Is there a gap in a qutrit chain with the moves 01 ↔ 02, 10 ↔ 20 and 11 ↔ 21?

Each site of an infinite chain has the states |0⟩, |1⟩, |2⟩, and H = Σhᵢ, where hᵢ acts on 2 consecutive sites as 3P₁ + 2P₂ + 3P₃ + (1/2)P₄, with orthogonal projectors on
P₁: |01⟩ + |02⟩
P₂: 2|10⟩ − |20⟩
P₃: |11⟩ − 2|21⟩
P₄: |12⟩
Bound Δ, the infimum of the positive spectrum over all finite defects and domain walls between zero-energy states.

All bounds are rounded outwards (lower ones down, upper ones up). The percentage width comes from the printed bounds, as does the percentage after “at least”, which is rounded down.

The moves conserve the count N(1) + N(2). Up to period 3, the repeating patterns on which no term acts are 0 and 2.

Upper bounds. H maps a finite defect in such patterns only to other shapes and positions of it, and any positive level among these is at least Δ. A search of hundreds of defects for low levels gave these examples:
- …000 11 222… and …000 21 222… form a closed class, which stays in place. On it 10H = [[26,3], [3,44]]. Here the lowest level is (35 − 3√10)/10 ≤ 2.552.
- …000 1 000… and …000 2 000… form a closed class, which stays in place. On it 10H = [[31,7], [7,19]]. Here the lowest level is (25 − √85)/10 ≤ 1.579.
- …000 222… and …000 1 222… form a closed class, which stays in place. On it 2H = [[3,3], [3,4]]. Here the lowest level is (7 − √37)/4 ≤ 0.2294.
- …222 000… reaches more than 1000 shapes. Keeping 3, 10, 40, 200, 1000 of them, always adding the narrowest neighbour (widths up to 2, 4, 6, 8, 10), and minimizing ⟨H²⟩/⟨H⟩, which ignores zero modes, gives Δ ≤ 0.248, 0.2131, 0.21196, 0.211931, 0.211931.

On 3 sites, h₁+h₂ splits the strings on which it acts into connected classes:
001 002: [[3,3], [3,3]]/2, eigenvalues 0, 3
010 020: [[31,7], [7,19]]/10, characteristic polynomial 5x² − 25x + 27, eigenvalues (25 − √85)/10, (25 + √85)/10
011 021: [[21,3], [3,39]]/10, characteristic polynomial 10x² − 60x + 81, eigenvalues (30 − 3√10)/10, (30 + 3√10)/10
012 022: [[4,3], [3,3]]/2, characteristic polynomial 4x² − 14x + 3, eigenvalues (7 − √37)/4, (7 + √37)/4
100 200: [[8,−4], [−4,2]]/5, eigenvalues 0, 2
101 102 201 202: [[31,15,−8,0], [15,31,0,−8], [−8,0,19,15], [0,−8,15,19]]/10, eigenvalues 0, 2, 3, 5
110 120 210 220: [[22,−8,−12,0], [−8,9,0,0], [−12,0,40,−8], [0,0,−8,4]]/10, characteristic polynomial 250x⁴ − 1875x³ + 3625x² − 1750x + 192, eigenvalues 0.156, 0.492, 2.10, 4.75
111 121 211 221: [[12,−12,−12,0], [−12,29,0,0], [−12,0,30,−12], [0,0,−12,24]]/10, characteristic polynomial 250x⁴ − 2375x³ + 7125x² − 6750x + 432, eigenvalues 0.0689, 1.72, 3.33, 4.38
112 212: [[11,−12], [−12,29]]/10, eigenvalues 1/2, 7/2
122: 1/2

Lower bounds. Let εₘ be the least nonzero level of m consecutive terms with open ends. Terms more than 1 apart commute, so their products are ≥ 0, and ‖h‖ ≤ 3. Squaring the block and adding its translates, as Knabe did, then gives Δ ≥ (mεₘ − 3)/(m − 1), which no length below makes positive. More flexibly, a semidefinite program makes Σᵢⱼhᵢhⱼ/(m − |i − j|) − γΣhᵢ/m + Y⊗1 − 1⊗Y ≥ 0 on the block, where Y acts on the excited states of m − 1 terms, within each class of strings that they connect. Over all translates Y cancels and only distant products are missing, so H² ≥ γH and Δ ≥ γ.
m | largest matrix | εₘ ≥ | in the class of | unknowns in Y | γ | seconds
2 | 4 | 0.0688 | 111 | 4 | fails (≈ −0.59) | 0.02
3 | 8 | 0.1412 | 1111 | 41 | 0.193 | 0.07
4 | 16 | 0.1563 | 11000 | 218 | 0.2106 | 0.2
5 | 32 | 0.1563 | 110000 | 1049 | 0.211832 | 0.9
6 | 64 | 0.1563 | 1100000 | – | not run | 0.3
7 | 128 | 0.1563 | 11000000 | – | not run | 0.4

What mattered at m = 5. Each version of that inequality is limited by a worst block state (uncertified), whose products at distance 0, 1, … add up to about the best γ, in units of its energy. With Y = 0 it has 44, 56, ≈0, ≈0, ≈0% of its energy on successive terms (averaged over degenerate states), whereas Y forces equal shares.
version | % of its energy in the leading parts of h | products by distance | γ
Y = 0 | P₂: 56, P₃: 37, P₄: 7 | 2.277, −2.612, ≈0, ≈0, ≈0 | none
no products beyond distance 1 | P₃: 52, P₂: 47, P₄: 1 | 2.5164, −2.5092 | 0.00720
full | P₂: 53, P₃: 47, the rest: <1 | 2.466, −2.368, 0.106, 0.007, 0.001 | 0.211832

So 0.211832 ≤ Δ ≤ 0.211931, a width of 0.047% of the upper bound. The level ε₇ ≤ 0.1564, with 54, 46, ≈0, ≈0, ≈0, ≈0, ≈0% of its energy on successive terms (averaged over its degenerate states), lies at least 26% below Δ: the ends put it inside the bulk gap.